Choosing moments to bound the energy of adenine in the Hubbard model

The molecule is C₅H₅N₅, with the SMILES Nc1ncnc2[nH]cnc12. Its 10 heavy atoms, numbered in that order, have one π orbital each, and the 11 bonds are 1–2–…–10, 2–10 and 6–10. The Hamiltonian is H = −t Σ hᵢⱼ + Σ εᵢnᵢ + U Σ nᵢ↑nᵢ↓, where hᵢⱼ = Σσ (c†ᵢσ cⱼσ + h.c.) hops along a bond. Here t = 1 and U = 1.5, so energies are in units of t. The site energy εᵢ is −2.25 on nitrogens 1 and 7, −0.5 on nitrogens 3, 5 and 9, and 0 elsewhere.

E₀ is the lowest energy of this finite lattice model with 12 π electrons. Which of 10 families of constraints raise a lower bound on it most?

Bounds are rounded outwards (lower ones down, upper ones up), and in the table of candidates, shares between 1.5% and 2% are rounded down. Unless stated otherwise, gaps and percentages come from the printed numbers.

The Hückel levels are −3.1430, −2.7721, −1.9184, −1.5704, −1.0862, −0.6580, 0.7941, 1.0152, 1.2708 and 2.0680, so 12 free electrons close a shell below a gap of 1.4521, at a total of −22.30. With the interaction, the best determinant found gives E₀ ≤ −16.4638, and a Lanczos vector of spin 0 over 44,100 determinants gives E₀ ≤ −16.7360. Their difference, 0.2722, serves as the correlation energy.

A ground state makes the matrix ⟨A†B⟩ positive semidefinite for A, B in any list of operators, and has ⟨A†(Σnᵢ − 12)⟩ = 0, so the least ⟨H⟩ under these conditions is a lower bound. The first list has 1, cᵢσ, nᵢ, nᵢ↑nᵢ↓, cᵢ↑cᵢ↓, the spins Sᵢ and their adjoints. Averaging over spin rotations leaves 335 unknown moments, and the bound is −19.1529. No state has the optimal moments found. They make atom 4 empty, single and double with probabilities p₀ = 0.000, p₁ = 1.000 and p₂ = 0.000, for which Cauchy–Schwarz limits √(⟨h₃₄⟩² + ⟨h₄₅⟩²) to √(8p₁)(√p₀ + √p₂) = 0.00, yet they have √(1.267² + 1.386²) = 1.88.

At atom 2 the equations of motion are
  [c₂↑, H] = −c₁↑ − c₃↑ − c₁₀↑ + 1.5n₂↓c₂↑,
  [n₂↓c₂↑, H] = 1.5n₂↓c₂↑ − (n₂↓c₁↑ − S⁻₂c₁↓ + c†₁↓c₂↑c₂↓) − (n₂↓c₃↑ − S⁻₂c₃↓ + c†₃↓c₂↑c₂↓) − (n₂↓c₁₀↑ − S⁻₂c₁₀↓ + c†₁₀↓c₂↑c₂↓).
They suggest some of these 10 candidates, each taken together with adjoints, spin-rotated images and i ↔ j:
- Hubbard operators: nᵢ↓cᵢ↑ on the 10 atoms
- bond hops: c†ᵢσ cⱼσ′ on the 11 bonds
- bond pairs: cᵢσ cⱼσ′ on the 11 bonds
- spin-dressed electrons: Sᶻᵢcⱼ↑ + S⁻ᵢcⱼ↓ on the 11 bonds
- charge-dressed electrons: nᵢcⱼ↑ on the 11 bonds
- exchange operators: Sᵢ·Sⱼ on the 11 bonds
- distant spin dressings: Sᶻᵢcₖ↑ + S⁻ᵢcₖ↓ on the 15 pairs i, k two bonds apart
- distant pair dressings: c†ₖ↓cᵢ↑cᵢ↓ on the 15 pairs i, k two bonds apart
- three-site density matrices: ρ ⪰ 0 on the 15 connected triples
- stationarity conditions: ⟨[H, A†B]⟩ = 0, true of any eigenstate, for A and B of the form cᵢ↑ or nᵢ↓cᵢ↑

Each round tries every candidate left. The table gives the share of the remaining gap that it closes, and the best is kept. A row ends when its family is kept, and too large means over 3500 moments. We stop after five rounds. Figures for sets whose bounds aren't printed use unrounded values.

candidate | round 1 | round 2 | round 3 | round 4 | round 5
Hubbard operators | 93%
bond hops | 78% | 0% | 5% | 7% | 13%
bond pairs | 35% | 0% | 0% | 0% | 8%
spin-dressed electrons | 0% | 58%
charge-dressed electrons | 49% | 32% | 23% | too large | too large
exchange operators | 0% | 0% | <0.1% | 0% | <0.1%
distant spin dressings | 0% | 24% | 39%
distant pair dressings | 4% | 6% | 10% | too large | too large
three-site density matrices | 71% | 20% | 18% | 15%
stationarity conditions | 0% | 4% | 1.5% | 1% | 5%

round | added | moments | largest block | seconds for the kept set | E₀ ≥ | gap/correlation energy
1 | Hubbard operators | 470 | 20 | 0.2 | −16.8938 | 58%
2 | spin-dressed electrons | 1027 | 42 | 1.2 | −16.8025 | 24%
3 | distant spin dressings | 2333 | 72 | 8.0 | −16.7764 | 15%
4 | three-site density matrices | 3128 | 72 | 23 | −16.7705 | 13%
5 | bond hops | 3422 | 72 | 30 | −16.7660 | 11%

The spin-dressed electrons work together with the Hubbard operators: they raise the bound by under 0.001 in round 1, but by 0.0913 in round 2. Once the Hubbard operators are in, the gain from bond hops falls from 1.896 to under 0.001. Leaving one family out of the final set multiplies its gap by 4.9 (Hubbard operators), 2.3 (spin-dressed electrons), 1.76 (distant spin dressings), 1.25 (three-site density matrices) and 1.15 (bond hops).

Here are some uncertified moments of the optima found, beside the trial state's. Spin correlations are left out where the energy needn't fix them yet.

moment | round 1 | round 2 | round 5 | trial state
⟨n₁⟩ | 1.860 | 1.863 | 1.861 | 1.861
⟨n₂⟩ | 0.917 | 0.911 | 0.907 | 0.904
⟨n₃⟩ | 1.201 | 1.207 | 1.209 | 1.211
⟨n₄⟩ | 0.957 | 0.949 | 0.946 | 0.944
⟨n₅⟩ | 1.191 | 1.195 | 1.196 | 1.199
⟨n₁↑n₁↓⟩ | 0.861 | 0.865 | 0.864 | 0.864
⟨n₂↑n₂↓⟩ | 0.140 | 0.158 | 0.161 | 0.165
⟨n₃↑n₃↓⟩ | 0.297 | 0.313 | 0.318 | 0.324
⟨n₄↑n₄↓⟩ | 0.159 | 0.166 | 0.168 | 0.174
⟨n₅↑n₅↓⟩ | 0.286 | 0.302 | 0.307 | 0.315
⟨h₁₂⟩ | 0.764 | 0.758 | 0.762 | 0.765
⟨h₂₃⟩ | 1.229 | 1.245 | 1.248 | 1.251
⟨h₂,₁₀⟩ | 1.035 | 1.055 | 1.061 | 1.061
⟨h₃₄⟩ | 1.231 | 1.228 | 1.226 | 1.230
⟨h₄₅⟩ | 1.314 | 1.333 | 1.337 | 1.347
⟨S₁·S₂⟩ | – | −0.054 | −0.056 | −0.058
⟨S₂·S₃⟩ | – | −0.207 | −0.200 | −0.195
⟨S₂·S₁₀⟩ | – | −0.150 | −0.142 | −0.138
⟨S₃·S₄⟩ | – | −0.206 | −0.197 | −0.191

The mean occupations per one-electron orbital, each rounded on its own, are:

level | round 1 | round 2 | round 5 | trial state
−3.1430 | 1.995 | 1.990 | 1.989 | 1.988
−2.7721 | 1.994 | 1.991 | 1.990 | 1.990
−1.9184 | 1.986 | 1.981 | 1.981 | 1.980
−1.5704 | 1.976 | 1.978 | 1.979 | 1.980
−1.0862 | 1.944 | 1.963 | 1.969 | 1.975
−0.6580 | 1.882 | 1.936 | 1.948 | 1.962
0.7941 | 0.102 | 0.071 | 0.054 | 0.041
1.0152 | 0.063 | 0.046 | 0.037 | 0.031
1.2708 | 0.040 | 0.030 | 0.033 | 0.033
2.0680 | 0.017 | 0.015 | 0.020 | 0.020

With the multipliers checked in interval arithmetic, the families kept give −16.7660 ≤ E₀ ≤ −16.7360.